A two-dimensional exciton with Rashba coupling in both bands

In effective atomic units, H = ½p² + (σ_xp_y − σ_yp_x) + 0.75(τ_xp_y − τ_yp_x) − 1/r describes the relative motion at zero total momentum, with Pauli matrices σ and τ for the two carriers and no exchange. Enclose E, the lowest level with J_z = L_z + (σ_z + τ_z)/2 = 2, in the 2D continuum.

Bounds, including intermediate ones, are rounded outwards (lower ones down, upper ones up), and each ε up to which W ≥ 0 is proved is rounded down. Gaps and percentages come from the printed numbers.

Without the attraction, H₀ has the lowest band ½p² − √((1.75p_y)² + (1.75p_x)²). Its minimum is at |p| = 1.75, where the energy is E₀ = −1.75²/2 = −49/32.

Absorbing the coupling into a matrix gauge field costs at most (3.0625 + 3.0625)/2, so the diamagnetic inequality gives E ≥ −2 − 3.0625 = −5.0625. Giving 0.135p² to the attraction puts its lowest level in this sector, n = 3/2, at −(2/9)/0.27. Then the band of H₀ − 0.135p² starts at −1.75²/1.46 ≥ −2.0977. Together, E ≥ −2.9208. From above, the trial function r e^(−λr) with n, m, spin = 3/2, 1, ↑↑ has ⟨H⟩ = 0.5λ² − (2/3)λ, and λ = 0.67 gives E ≤ −0.2222.

To prove E ≥ ε, show that H − ε has no negative eigenvalue. For a share t of the kinetic energy, write H − ε = [t(p² + λ²)/2 − 1/r] + W. The bracket is diagonal in the Sturmians, which are Coulomb functions with the common exponent λ and ⟨1/r⟩ = 1. Its entries are tλn − 1, with n = radial nodes + |m| + ½, so only the first few are negative. If W ≥ 0, then W ≥ WP(PWP)⁻¹PW for any projector P (Aronszajn), and with P on a few Sturmians that leaves a finite matrix. For one function φ, with w = ⟨s, Wφ⟩ on each Sturmian s, the determinant changes sign, so that one negative eigenvalue is lifted, if ⟨φ, Wφ⟩ + Σw²/(tλn − 1) < 0. Sturmians left out of a table have w = 0.

Take t = 0.22, λ = 2.2 and ε = −2.5. Then the band of H₀ − 0.11p² starts at −1.75²/1.56 ≥ −1.96315. That is at least ε + tλ²/2 = −1.9676, so W ≥ 0. For the single Sturmian φ with n, m, spin = 3/2, 1, ↑↑,
  Wφ = [2.574/r + 0.08 + (σ_xp_y − σ_yp_x) + 0.75(τ_xp_y − τ_yp_x)]φ.
The table has each operator's element between s and φ at λ = 1. By scaling, w is their sum with the weights 0.08/2.2 ≈ 0.036364, 1 and 0.75, plus 2.574 for s = φ.
s (n, m, spin) | overlap | σ_xp_y − σ_yp_x | τ_xp_y − τ_yp_x | w | tλn − 1 | w²/(tλn − 1)
3/2, 1, ↑↑ | 3/2 | 0 | 0 | 2.629 | −0.274 | −25.22
5/2, 1, ↑↑ | −√3/2 | 0 | 0 | −0.03149 | 0.21 | 0.0047
5/2, 2, ↑↓ | 0 | 0 | √3 | 1.299 | 0.21 | 8.035
5/2, 2, ↓↑ | 0 | √3 | 0 | 1.732 | 0.21 | 14.28
The last column and ⟨φ, Wφ⟩ = 2.629 add up to −0.27 < 0. That lifts the bracket's only negative entry, so E ≥ −2.5.

A mixture φ = Σ c·s does better, at t = 0.23, λ = 1.8 and ε = −2.41. Then the band of H₀ − 0.115p² starts at −1.75²/1.54 = −175/88. That covers ε + tλ²/2 = −2.0374. With ⟨X⟩ for ⟨s, Xφ⟩ at λ = 1.8,
  w = ⟨s, Wφ⟩ = 1.386·n·c + 0.79⟨1⟩ + ⟨σ_xp_y − σ_yp_x⟩ + 0.75⟨τ_xp_y − τ_yp_x⟩.
s (n, m, spin) | c | ⟨1⟩ | ⟨σ_xp_y − σ_yp_x⟩ | ⟨τ_xp_y − τ_yp_x⟩ | w | tλn − 1 | w²/(tλn − 1)
3/2, 1, ↑↑ | 15 | 12.02 | −8.660 | −6.928 | 26.82 | −0.379 | −1898
5/2, 1, ↑↑ | 1 | −5.828 | 0 | 0 | −1.139 | 0.035 | 37.07
5/2, 2, ↑↓ | −4 | −5.556 | 0 | 25.98 | 1.236 | 0.035 | 43.65
5/2, 2, ↓↑ | −5 | −6.944 | 25.98 | 0 | 3.169 | 0.035 | 286.9
7/2, 1, ↑↑ | 0 | −0.7857 | 3.536 | 2.828 | 5.036 | 0.449 | 56.48
7/2, 2, ↑↓ | 0 | 2.485 | 0 | 2.236 | 3.640 | 0.449 | 29.51
7/2, 2, ↓↑ | 0 | 3.106 | 2.236 | 0 | 4.690 | 0.449 | 48.99
7/2, 3, ↓↓ | 0 | 0 | −10.95 | −13.69 | −21.22 | 0.449 | 1003
Here Σ cw = 380.4 and the last column sums to −392.4. Their total is negative, so E ≥ −2.41.

Now P takes all Sturmians with n ≤ N. The upper bound is Rayleigh–Ritz's in the same shells, with its own λ, and both are checked in interval arithmetic.
N | functions | λ | t | lower | upper | gap/binding | seconds, given λ
3/2 | 1 | 2.2 | 0.22 | −2.50 | −0.2 | 3.3 | 0.007
5/2 | 4 | 2.2 | 0.19 | −2.37 | −1.37 | 1.4 | 0.008
7/2 | 8 | 2.2 | 0.175 | −2.280 | −2.12 | 0.23 | 0.009
11/2 | 16 | 2.2 | 0.165 | −2.2371 | −2.216 | 0.030 | 0.009
15/2 | 24 | 2.2 | 0.164 | −2.22986 | −2.2273 | 0.0037 | 0.01
21/2 | 36 | 2.2 | 0.164 | −2.228932 | −2.228838 | 1.3e-4 | 0.01
29/2 | 52 | 2.2 | 0.164 | −2.22889770 | −2.22889674 | 1.4e-6 | 0.01
41/2 | 76 | 2.2 | 0.16 | −2.22889734845 | −2.22889734750 | 1.4e-9 | 0.01
The binding energy obeys 0.69764734750 ≤ E₀ − E ≤ 0.69764734845, and relative gaps use its lower end. The earlier lower bounds fall short of the best upper one by 406% (diamagnetic inequality), 99.2% (shared kinetic energy), 39% (one-function projection) and 26% (mixture).

Perturbation theory from −2/9 adds −3.125 (|m| = 2) at second order. Its total, −3.35, is below the best lower bound by 161% of the binding energy.

At N = 21/2 and λ = 2.2, a small t leaves more Sturmians with tλn < 1, and a large t makes W ≥ 0 fail sooner:
t | 1/(tλ) | W ≥ 0 is proved up to ε = | lower
0.02 | 22.7 | −1.6109 | none found
0.04 | 11.4 | −1.6919 | none found
0.09 | 5.05 | −1.9005 | −2.22919
0.164 | 2.77 | −2.2286 | −2.228932
0.32 | 1.42 | −3.0263 | −3.027

The best Ritz function's moments (uncertified), with the first trial's in brackets, are ⟨1/r⟩ ≈ 0.894 (0.447), ⟨r⟩ ≈ 1.38 (2.99), ⟨σ_xp_y − σ_yp_x⟩ ≈ −2.04 (0), ⟨τ_xp_y − τ_yp_x⟩ ≈ −2.03 (0), ⟨σ_z⟩ ≈ 0.0839 (1.00) and ⟨σ·τ⟩ ≈ 1.00 (1.00). The weights of abs(m) = 1, 2 and 3 are 0.3051, 0.4867 and 0.2082.

Varying a factor on the coupling:
factor | E₀ | binding at least | at most
0.3 | −0.1378 | 0.32795 | 0.32796
0.7 | −0.7503 | 0.54331 | 0.54333
1 | −49/32 | 0.69764 | 0.69765
1.4 | −3.00125 | 0.89132 | 0.89133

The sector's lowest level of H + g(σ_xp_y − σ_yp_x) is concave in g, and its slope is the mean ⟨σ_xp_y − σ_yp_x⟩. So the chords between lower bounds at ±g and E ≤ −2.22889734750 enclose that mean.
g | lower at g | lower at −g | mean ≥ | ≤
0.3 | −2.88436135836 | −1.66135731032 | −2.19 | −1.89
0.03 | −2.29049532711 | −2.16817780415 | −2.054 | −2.023
0.003 | −2.23501762403 | −2.22278585715 | −2.0401 | −2.0371